The saturation field of the Hubbard model on the zigzag ladder

Spin-½ electrons move on an infinite one-dimensional lattice. The bonds are of two types:
  α (first neighbours): j–(j+1), with t = 1
  β (second neighbours): j–(j+2), with t = −0.5
Each site has four bonds.

  H = −Σ_bonds t T_ij + Σ_sites U d_i,

with T_ij = Σ_σ (c†_iσ c_jσ + h.c.), n_i = n_i↑ + n_i↓ and d_i = n_i↑ n_i↓. Here U = 8. There is n = 1 electron per site. A field adds −ω times the total Sᶻ. What is the least ω = ω_c at which the state with all spins up is a ground state?

Bounds are rounded outwards (lower ones down, upper ones up), and Lanczos's values of Δ up; a tiny safety margin can shift even round values. Percentages come from the printed bounds.

A lower bound on ω_c. The polarized state cannot hop, and is an eigenstate of H with energy 0 per site. If one flipped spin changes H by Δ, a dilute gas of them wins for ω < −Δ. Apply S⁻_i, summed over the cells R with phase exp(ikR) at k = π. Lanczos's recursion from this state has the diagonal elements 0, 8, 8, 8, 8 and squared couplings 8, 4, 4, 4. Two vectors give Δ = 4 − √(16 + 8) ≤ −0.8989, and further ones −0.9417, −0.9441 and −0.9442.
A larger basis has every configuration, up to translation, that H reaches in a few steps from a flip within one site. With 49 of them, the lowest Δ is about 0.000 at k = 0, −0.130 at π/6, −0.442 at π/3, −0.757 at π/2, −0.930 at 2π/3, −0.957 at 5π/6 and −0.944 at π. At k = 5π/6 the proved bounds are:
steps | configurations | ω_c is at least
1 | 5 | 0.9429
2 | 9 | 0.9570
3 | 13 | 0.9572
Going on to 49 configurations adds nothing at this precision.
The flip can also fall apart. A hole at k = π changes H by at most −3.0000, and a distant down electron at k = π/3 by at most 6.5001, which together prove nothing.

An upper bound. Spread the terms of one cell of H − ωSᶻ − μ Σ n_i over equivalent places in a cluster operator h, or in several (I, II, …). The whole is then a positive sum of symmetric copies of these, so if all spins up is lowest in each, it is an exact ground state. The table has the least ω for which this was proved, with each type of term's total shared equally and with the shares optimized. In equal sharing, each of several clusters counts once for every symmetric copy that it has per cell.
row | sites | bonds | equal weights | optimized | excess over 0.9572 | seconds
(a) | 0 1; 0 2 | 1α; 1β | 4.945 | 3.212 | 236% | <0.1
(b) | 0 1 2 | 2α 1β | 1.531 | 1.531 | 60% | <0.1
(c) | 0 1 2 3 | 3α 2β | 1.485 | 1.213 | 27% | 0.1
(d) | 0 1 2 3 4 | 4α 3β | 1.433 | 1.062 | 11% | 0.3
(e) | 0 1 2 3 4 5 | 5α 4β | 1.368 | 1.006 | 5.1% | 0.9
(f) | 0 1 2 3 4 5 6 | 6α 5β | 1.307 | 0.983 | 2.7% | 3

Row (a), with sites numbered from 1 as listed, has bonds α 12 in I and β 12 in II. At ω = 3.22 and μ = 2.5, take
  h on I = −T_12 + 5.333(d_1 + d_2)/2 − 1.249(n_1 + n_2)/2 − 2.145(Sᶻ_1 + Sᶻ_2)/2.
  h on II = 0.5 T_12 + 2.667(d_1 + d_2)/2 − 1.251(n_1 + n_2)/2 − 1.075(Sᶻ_1 + Sᶻ_2)/2.
All spins up has −2.3215 and −1.7885. With Sᶻ lower by ½, 1, 3/2, … the lowest levels exceed that by about 0.16, 0.002, 1.23, 2.15 on I; 0.39, 0.002, 0.93, 1.08 on II. So ω_c ≤ 3.22. The table's 3.212 has a separate certificate, not shown, with less rounded coefficients.

Row (b) has bonds α 12 23, β 13. At ω = 1.54 and μ = 3.333, take
  h = −(T_12 + T_23)/2 + 0.5 T_13 + 5.333(d_1 + d_3)/2 + 2.667 d_2 − 2.222(n_1 + n_3)/2 − 1.111 n_2 − 1.027(Sᶻ_1 + Sᶻ_3)/2 − 0.513 Sᶻ_2.
All spins up has −4.103. The levels exceed that by about 0.37, 0.003, 0.84, 0.52, 1.39, 1.54. So ω_c ≤ 1.54. The table's 1.531 has a separate certificate.

Row (d) has bonds α 12 23 34 45, β 13 24 35. At ω = 1.07 and μ = 4.027, take
  h = −0.273(T_12 + T_45)/2 − 0.727(T_23 + T_34)/2 + 0.309(T_13 + T_35)/2 + 0.191 T_24 + 0.34(d_1 + d_5)/2 + 3.871(d_2 + d_4)/2 + 3.789 d_3 − 0.06(n_1 + n_5)/2 − 1.965(n_2 + n_4)/2 − 2.002 n_3 − 0.191(Sᶻ_1 + Sᶻ_5)/2 − 0.505(Sᶻ_2 + Sᶻ_4)/2 − 0.374 Sᶻ_3.
All spins up has −4.562. The levels exceed that by about 0.01, 0.001, 0.04, 0.04, 0.16, 0.16, 0.38, 0.41, 0.97, 1.07. So ω_c ≤ 1.07. The table's 1.062 has a separate certificate.

Row (e) has bonds α 12 23 34 45 56, β 13 24 35 46. At ω = 1.01 and μ = 4.223, take
  h = −0.155(T_12 + T_56)/2 − 0.498(T_23 + T_45)/2 − 0.347 T_34 + 0.183(T_13 + T_46)/2 + 0.317(T_24 + T_35)/2 + 0.087(d_1 + d_6)/2 + 2.297(d_2 + d_5)/2 + 5.616(d_3 + d_4)/2 − 0.019(n_1 + n_6)/2 − 1.198(n_2 + n_5)/2 − 3.006(n_3 + n_4)/2 − 0.099(Sᶻ_1 + Sᶻ_6)/2 − 0.327(Sᶻ_2 + Sᶻ_5)/2 − 0.584(Sᶻ_3 + Sᶻ_4)/2.
All spins up has −4.728. The levels exceed that by about 0.007, 0.0008, 0.01, 0.01, 0.06, 0.07, 0.16, 0.18, 0.42, 0.45, 0.96, 1.01. So ω_c ≤ 1.01. The table's 1.006 has a separate certificate.

Row (f) is best, and equal weights reach only 1.307. Result: 0.9572 ≤ ω_c ≤ 0.983. So no larger complex can lie more than 0.0258 per flip below the best of the trial states. The upper bound comes from row (f), by a separate certificate that is not shown.